The magnetization curve of the spin-1 Heisenberg two-leg ladder with single-ion anisotropy

Each cell n ∈ ℤ has spins aₙ and bₙ of length 1 (ħ = 1), and

H = H₀ − h Sᶻ_total, with H₀ = Σₙ [aₙ·aₙ₊₁ + bₙ·bₙ₊₁ + aₙ·bₙ − (aᶻₙ)² − (bᶻₙ)²].

Bound M, the ground state's Sᶻ per cell, for h ≥ 0.

Bounds on energies, M and h are rounded outwards (lower ones down, upper ones up). Widths come from the printed bounds.

Let e(h) be the ground-state energy per cell. At h = 1.6, the translates of

K = a₁·a₂ + b₁·b₂ + 0.5 a₁·b₁ + 0.5 a₂·b₂ − 0.5 (aᶻ₁)² − 0.5 (aᶻ₂)² − 0.5 (bᶻ₁)² − 0.5 (bᶻ₂)² − 0.8 aᶻ₁ − 0.8 aᶻ₂ − 0.8 bᶻ₁ − 0.8 bᶻ₂

add up to H. The lowest sectors of K begin at −4.221 for total Sᶻ = −1 (16 states), −6.1162 for 0 (19), −5.821 for 1 (16) and −5.134 for 2 (10). So e(1.6) ≥ −6.117.

Below, L ≤ e comes in the same way from clusters of up to six spins, with the best added operator that cancels between translates. These are separate certificates, which are not printed, and L(1.6) = −5.52 improves on the bound from K. A matrix-product state with ⟨H₀⟩ ≤ ε and magnetization m (both rounded safely) gives e ≤ U = ε − hm, rounded up. Reversing all spins shows that M ≥ 0 for h > 0. A ground state at h is a trial state at h′, so (h′ − h)M ≤ U(h) − L(h′), and the best h′ on each side gives the last column. A cluster certificate proves M = 2 for h > 5.001.

h | ε | m | U | L | proved M
0 | −5.4691 | 0 | −5.4691 | −5.515 | within ±0.032
0.4 | −5.4691 | 0 | −5.4691 | −5.515 | 0 to 0.043
0.8 | −5.4691 | 0 | −5.4691 | −5.516 | 0 to 0.064
1.2 | −5.4691 | 0 | −5.4691 | −5.517 | 0 to 0.13
1.6 | −5.4691 | 0 | −5.4691 | −5.52 | 0 to 0.33
2 | −5.4691 | 0 | −5.4691 | −5.6 | 0 to 0.83
2.4 | −4.0755 | 0.6762 | −5.6983 | −5.859 | 0.24 to 1.02
2.8 | −3.6221 | 0.8507 | −6.004 | −6.133 | 0.50 to 1.15
3.2 | −3.1019 | 1.024 | −6.3787 | −6.511 | 0.64 to 1.34
3.6 | −2.4929 | 1.2031 | −6.824 | −6.922 | 0.86 to 1.48
4 | −1.7724 | 1.3926 | −7.3428 | −7.446 | 1.05 to 1.65
4.4 | −0.9143 | 1.5967 | −7.9397 | −8.00001 | 1.27 to 1.82
4.8 | 0.1063 | 1.8185 | −8.6225 | −8.667 | 1.55 to 1.95
5.2 | 1 | 2 | −9.4 | −9.4 | 2

The trial states stay at m ≈ 0 from h = 0 to 2, but with U − L up to 0.1309 there, M is held only loosely. The trial state at h = 0 has, averaged over n, ⟨aₙ·aₙ₊₁⟩ = −1.202, ⟨bₙ·bₙ₊₁⟩ = −1.202, ⟨aₙ·bₙ⟩ = −1.224, ⟨(aᶻₙ)²⟩ = 0.921 and ⟨(bᶻₙ)²⟩ = 0.921.

At h = 1.2, the rows 0 and 1.6 give (−5.515 + 5.4691)/1.2 ≤ M ≤ (−5.4691 + 5.52)/0.4. That interval depends on the cluster (a run of sites in the order a₁, b₁, a₂, …) as follows.

best of up to three clusters of each length, by the sum of both L | L(0) | L(1.6) | M(1.2) | width, as a part of saturation | time
a₁…b₂ | −6.117 | −6.117 | 0 to 1.62 | 81% | 0.2 s
a₁…a₃ | −5.7 | −5.737 | 0 to 0.67 | 34% | 0.5 s
first table (up to 6 spins) | −5.515 | −5.52 | 0 to 0.13 | 6.5% | 2 s

The rounded table can't prove an exactly flat plateau, but it limits how wide one can be. A state of magnetization M has ⟨H₀⟩ ≥ L + hM for every row of the first table. To be a ground state it must lie at or below every trial energy, which is possible only between the fields listed here for chosen values of M.

M | ⟨H₀⟩ ≥ | lowest h | highest h
0 | −5.515 | 0 | (−4.0755 + 5.515)/0.6762 ≤ 2.13
1 | −3.311 | (−3.311 + 4.0755)/(1 − 0.6762) ≥ 2.36 | (−1.7724 + 3.311)/(1.3926 − 1) ≤ 3.92